Casimir bounds for a Heisenberg magnet on a graph of ten sites and ten bonds

Site i has spin sᵢ and spin vector Sᵢ (ħ = 1). Enclose the lowest eigenvalue E₀ of
  (a) H = 4S₁·S₂ + S₂·S₃ + 4S₃·S₄ + S₃·S₅ + 4S₄·S₆ + S₅·S₇ + 3S₅·S₈ + 3S₆·S₉ + 3S₈·S₉ + 4S₈·S₁₀, with spin 5/2 on sites 1, 2, 4, 7, 8 and 9; 1/2 on sites 3, 5, 6 and 10
  (b) H = 2S₁·S₂ + 2S₂·S₃ + 2S₃·S₄ + 2S₃·S₅ + 2S₄·S₆ + 3S₅·S₇ + 3S₅·S₈ + 2S₆·S₉ + 2S₈·S₉ + 2S₈·S₁₀, with all spins 1/2

Bounds are rounded outwards (lower ones down, upper ones up). Percentages come from the rounded numbers as printed.

(a) Giving each term its own lowest eigenvalue, E₀ ≥ −97. Larger blocks can do better, and the addition of angular momenta solves some of them.

If the spins of two groups of sites add up to p ≥ q, the scalar product of their spin vectors is at least −q(p + 1). Allowing stars (a site with some of its neighbours), write H as the sum of the left sides in
  4S₁·S₂ ≥ −4·(5/2)·(7/2) = −35
  2S₃·S₄ ≥ −2·(1/2)·(7/2) = −7/2
  S₅·S₇ ≥ −(1/2)·(7/2) = −7/4
  S₈·S₁₀ ≥ −7/4
  S₃·(S₂ + S₄ + S₅) ≥ −(1/2)·(13/2) = −13/4
  S₄·(S₃ + S₆) ≥ −1·(7/2) = −7/2
  3S₆·(S₄ + S₉) ≥ −3·(1/2)·6 = −9
  3S₈·(S₅ + S₉ + S₁₀) ≥ −3·(5/2)·(9/2) = −135/4
The shared terms add up: 2 + 1 + 1 = 4 for S₃·S₄; 1 + 3 = 4 for S₈·S₁₀, S₄·S₆. So E₀ ≥ −183/2 = −91.5.

For an upper bound, take the state with
  S₃ + S₆ (spin 1) and S₄ coupled to spin 3/2 up, with scalar product −7/2 and ⟨S₃ᶻ⟩ = ⟨S₆ᶻ⟩ = −3/10, ⟨S₄ᶻ⟩ = 21/10
  S₅ + S₉ + S₁₀ (spin 7/2) and S₈ coupled to spin 1 up, with scalar product −45/4 and ⟨S₅ᶻ⟩ = ⟨S₁₀ᶻ⟩ = 9/28, ⟨S₈ᶻ⟩ = −5/4, ⟨S₉ᶻ⟩ = 45/28
  the singlet S₁·S₂ = −35/4
  S₇ᶻ = −5/2
In a group of sites at its largest spin p, Sᵢ acts as sᵢ/p times the group's spin, and an inner bond gives sᵢsⱼ. The moments follow from a rule: if spins p and q are coupled to total spin S with Sᶻ = S, the first has the mean z component [S(S+1) + p(p+1) − q(q+1)]/(2S + 2). A bond between separate factors of the state gives ⟨Sᵢᶻ⟩⟨Sⱼᶻ⟩. This gives ⟨H⟩ = 4·(−35/4) + 4·(−7/4) + (−3/10)·(9/28) + 4·(−7/4) + (9/28)·(−5/2) + 3·(−45/28) + 3·(−3/10)·(45/28) + 3·(−225/28) + 4·(−45/28) ≤ −86.7035.

Hence −91.5 ≤ E₀ ≤ −86.7035, a gap of 5.5% of the trial energy's depth below the spectrum's mean (at 0).

(b) Term by term, E₀ ≥ −33/2.

Allowing stars, write H as the sum of the left sides in
  2S₁·S₂ ≥ −2·(1/2)·(3/2) = −3/2
  2S₅·S₇ ≥ −3/2
  S₃·(S₂ + S₄) ≥ −(1/2)·2 = −1
  S₃·(S₂ + S₄ + S₅) ≥ −(1/2)·(5/2) = −5/4
  S₅·(S₃ + S₇ + S₈) ≥ −5/4
  2S₆·(S₄ + S₉) ≥ −2·(1/2)·2 = −2
  2S₈·(S₅ + S₉ + S₁₀) ≥ −2·(1/2)·(5/2) = −5/2
Here 2 + 1 = 3 for S₅·S₇; 1 + 1 = 2 for S₂·S₃, S₃·S₄, S₃·S₅; 1 + 2 = 3 for S₅·S₈. So E₀ ≥ −11.

For an upper bound, take 2a + b − c + d, where a = (1,2)(3,4)(5,7)(6,9)(8,10), b = (1,2)(3,4)(5,8)(6,9)(7,10), c = (1,2)(3,10)(4,6)(5,7)(8,9), d = (1,2)(3,5)(4,6)(7,9)(8,10) are products of singlets (↑↓ − ↓↑)/√2. Between two of them, Sᵢ·Sⱼ is −3/4 or 3/4 times the overlap if their bonds link i to j in an odd or even number of steps, and otherwise 0. So
  ⟨a|H|a⟩ = (3/4)(−2 − 2 − 3 − 2 − 2) = −33/4
  ⟨a|b⟩ = 1/2, ⟨a|H|b⟩ = (3/8)(−2 − 2 − 3 − 3 − 2 − 2) = −21/4
  ⟨a|c⟩ = −1/4, ⟨a|H|c⟩ = (−3/16)(−2 − 2 − 2 − 3 − 2 − 2 − 2) = 45/16
  ⟨a|d⟩ = 1/4, ⟨a|H|d⟩ = (3/16)(−2 − 2 − 2 − 2 − 3 − 2 − 2) = −45/16
  ⟨b|H|b⟩ = (3/4)(−2 − 2 − 3 − 2) = −27/4
  ⟨b|c⟩ = −1/8, ⟨b|H|c⟩ = (−3/32)(−2 − 2 − 2 − 2 − 3 − 3 − 2 − 2 − 2) = 15/8
  ⟨b|d⟩ = 1/8, ⟨b|H|d⟩ = (3/32)(−2 − 2 − 2 − 2 − 3 − 3 − 2 − 2 − 2) = −15/8
  ⟨c|H|c⟩ = (3/4)(−2 − 2 − 3 − 2) = −27/4
  ⟨c|d⟩ = −1/4, ⟨c|H|d⟩ = (−3/16)(−2 − 2 − 2 − 3 − 3 − 2 − 2) = 3
  ⟨d|H|d⟩ = (3/4)(−2 − 2 − 2 − 2) = −6
and ⟨H⟩ = [4·(−33/4) + 4·(−21/4) − 4·(45/16) + 4·(−45/16) − 27/4 − 2·(15/8) + 2·(−15/8) − 27/4 − 2·3 − 6]/[4 + 4·(1/2) − 4·(−1/4) + 4·(1/4) + 1 − 2·(−1/8) + 2·(1/8) + 1 − 2·(−1/4) + 1] = −73/8 = −9.125.

Hence −11 ≤ E₀ ≤ −9.125, a gap of 21% of the trial energy's depth below the spectrum's mean (at 0). Numerically (uncertified) E₀ ≈ −9.6535, so the lower bound has 72% of the slack.